Anticommuting sets for a compass model on an infinite decorated chain of four sites per cell

Each site has a spin ½ with Pauli matrices X, Y, Z, and a string is a product of these. H is the sum of h over all shifts of the site numbers by multiples of 4. Enclose the ground-state energy per cell, e₀, for
  (a) h = −2Y₁Y₂ + X₁X₃ + Z₁Z₄ + Z₃Z₇ + X₄X₈
  (b) h = Y₁Y₂ + X₁X₃ + Z₁Z₄ + Z₃Z₇ + X₄X₈
  (c) h = 2Z₁Z₂ + X₁X₃ + Y₁Y₄ + 2Z₃Z₇ + 2X₄X₈

Bounds are rounded outwards (lower ones down, upper ones up). Percentages come from the rounded numbers as printed.

(a) Giving each term its own lowest eigenvalue, e₀ ≥ −6. After averaging the state over shifts, a string and its shifts have the same mean. These terms anticommute:
  Y₁Y₂ with X₁X₃, Z₁Z₄
  X₁X₃ with Z₁Z₄, Z₃Z₇
  Z₁Z₄ with X₄X₈
  Z₃Z₇ with X₅X₇
  X₄X₈ with Z₅Z₈
A sum Σ aP of mutually anticommuting strings squares to Σ a², so it is at least −√(Σ a²). Splitting the terms into such groups,
  −2Y₁Y₂ + X₁X₃ + Z₁Z₄ ≥ −√(4 + 1 + 1) = −√6
  Z₃Z₇ + X₄X₈ ≥ −2 (term by term)
and e₀ ≥ −2 − √6 ≥ −4.4495.

Putting a = ⟨P⟩ gives Σ⟨P⟩² ≤ 1 on any such set. These inequalities can be added with weights, even where the sets overlap. The weighted sets
  2 × {Y₁Y₂, X₁X₃, Z₁Z₄}
  1 × {X₁X₃, Z₃Z₇}
  1 × {Z₁Z₄, X₄X₈}
add up to 2⟨Y₁Y₂⟩² + 3⟨X₁X₃⟩² + 3⟨Z₁Z₄⟩² + ⟨Z₃Z₇⟩² + ⟨X₄X₈⟩² ≤ 4. By Cauchy–Schwarz, with each squared coupling divided by its coefficient in that sum,
  ⟨h⟩² ≤ 4·(4/2 + 1/3 + 1/3 + 1 + 1) = 56/3,
so e₀ ≥ −2√42/3 ≥ −4.3205.

For an upper bound, start from the uniform mixture with Y₁Y₂ = 1, Z₃Z₇ = X₄X₈ = −1, repeated every four sites. With c = cos θ and s = sin θ, U = exp(iθG/2) has U†PU = cP + i·sPG if P anticommutes with G. Apply U, with all its repeats, in turn for
  G = X₁Y₂Z₄, c₁ = 24/25, s₁ = 7/25
  G = Z₁Y₂X₃, c₂ = 40/41, s₂ = −9/41
Only products of the fixed strings have nonzero means in the starting state, so ⟨Y₁Y₂⟩ = c₁c₂ = 192/205, ⟨X₁X₃⟩ = c₁s₂ = −216/1025, ⟨Z₁Z₄⟩ = −s₁ = −7/25, ⟨Z₃Z₇⟩ = −c₂² = −1600/1681, ⟨X₄X₈⟩ = −c₁² = −576/625. This gives ⟨h⟩ = −2·(192/205) − 216/1025 − 7/25 − 1600/1681 − 576/625 ≤ −4.2373.

Hence −4.3205 ≤ e₀ ≤ −4.2373, a gap of 2.0% of the trial energy's depth below the spectrum's mean (at 0). A ring of 12 sites, which the trial state does not fit, gives −3.053 (uncertified).

(b) Term by term, e₀ ≥ −5. Grouping the terms,
  Y₁Y₂ + X₁X₃ + Z₁Z₄ ≥ −√(1 + 1 + 1) = −√3
  Z₃Z₇ + X₄X₈ ≥ −2 (term by term)
and e₀ ≥ −2 − √3 ≥ −3.7321.

The weighted sets
  1 × {Y₁Y₂, X₁X₃, Z₁Z₄}
  1 × {X₁X₃, Z₃Z₇}
  1 × {Z₁Z₄, X₄X₈}
add up to ⟨Y₁Y₂⟩² + 2⟨X₁X₃⟩² + 2⟨Z₁Z₄⟩² + ⟨Z₃Z₇⟩² + ⟨X₄X₈⟩² ≤ 3. By Cauchy–Schwarz,
  ⟨h⟩² ≤ 3·(1 + 1/2 + 1/2 + 1 + 1) = 12,
so e₀ ≥ −2√3 ≥ −3.4642.

For an upper bound, start from the uniform mixture with Y₁Y₂ = Z₃Z₇ = X₄X₈ = −1, repeated every four sites. Apply U, with all its repeats, in turn for
  G = X₁Y₂Z₄, c₁ = 24/25, s₁ = −7/25
  G = Z₁Y₂X₃, c₂ = 24/25, s₂ = 7/25
Then ⟨Y₁Y₂⟩ = −c₁c₂ = −576/625, ⟨X₁X₃⟩ = −c₁s₂ = −168/625, ⟨Z₁Z₄⟩ = s₁ = −7/25, ⟨Z₃Z₇⟩ = −c₂² = −576/625, ⟨X₄X₈⟩ = −c₁² = −576/625. This gives ⟨h⟩ = −576/625 − 168/625 − 7/25 − 576/625 − 576/625 = −3.3136.

Hence −3.4642 ≤ e₀ ≤ −3.3136, a gap of 4.5% of the trial energy's depth below the spectrum's mean (at 0). A ring of 12 sites, which the trial state does not fit, gives −2.287.

(c) Term by term, e₀ ≥ −8. These terms anticommute:
  Z₁Z₂ with X₁X₃, Y₁Y₄
  X₁X₃ with Y₁Y₄, Z₃Z₇
  Y₁Y₄ with X₄X₈
  Z₃Z₇ with X₅X₇
  X₄X₈ with Y₅Y₈
Grouping the terms,
  2Z₁Z₂ + X₁X₃ + Y₁Y₄ ≥ −√(4 + 1 + 1) = −√6
  2Z₃Z₇ + 2X₄X₈ ≥ −4 (term by term)
and e₀ ≥ −4 − √6 ≥ −6.4495.

The weighted sets
  1 × {Z₁Z₂, X₁X₃, Y₁Y₄}
  1 × {X₁X₃, Z₃Z₇}
  1 × {Y₁Y₄, X₄X₈}
add up to ⟨Z₁Z₂⟩² + 2⟨X₁X₃⟩² + 2⟨Y₁Y₄⟩² + ⟨Z₃Z₇⟩² + ⟨X₄X₈⟩² ≤ 3. By Cauchy–Schwarz,
  ⟨h⟩² ≤ 3·(4 + 1/2 + 1/2 + 4 + 4) = 39,
so e₀ ≥ −√39 ≥ −6.2450.

For an upper bound, start from the uniform mixture with Z₁Z₂ = Z₃Z₇ = X₄X₈ = −1, repeated every four sites. Apply U, with all its repeats, in turn for
  G = X₁Z₂Y₄, c₁ = 40/41, s₁ = 9/41
  G = Y₁Z₂X₃, c₂ = 40/41, s₂ = −9/41
Then ⟨Z₁Z₂⟩ = −c₁c₂ = −1600/1681, ⟨X₁X₃⟩ = c₁s₂ = −360/1681, ⟨Y₁Y₄⟩ = −s₁ = −9/41, ⟨Z₃Z₇⟩ = −c₂² = −1600/1681, ⟨X₄X₈⟩ = −c₁² = −1600/1681. This gives ⟨h⟩ = 2·(−1600/1681) − 360/1681 − 9/41 + 2·(−1600/1681) + 2·(−1600/1681) ≤ −6.1445.

Hence −6.2450 ≤ e₀ ≤ −6.1445, a gap of 1.6% of the trial energy's depth below the spectrum's mean (at 0). A ring of 12 sites, which the trial state does not fit, gives −3.695.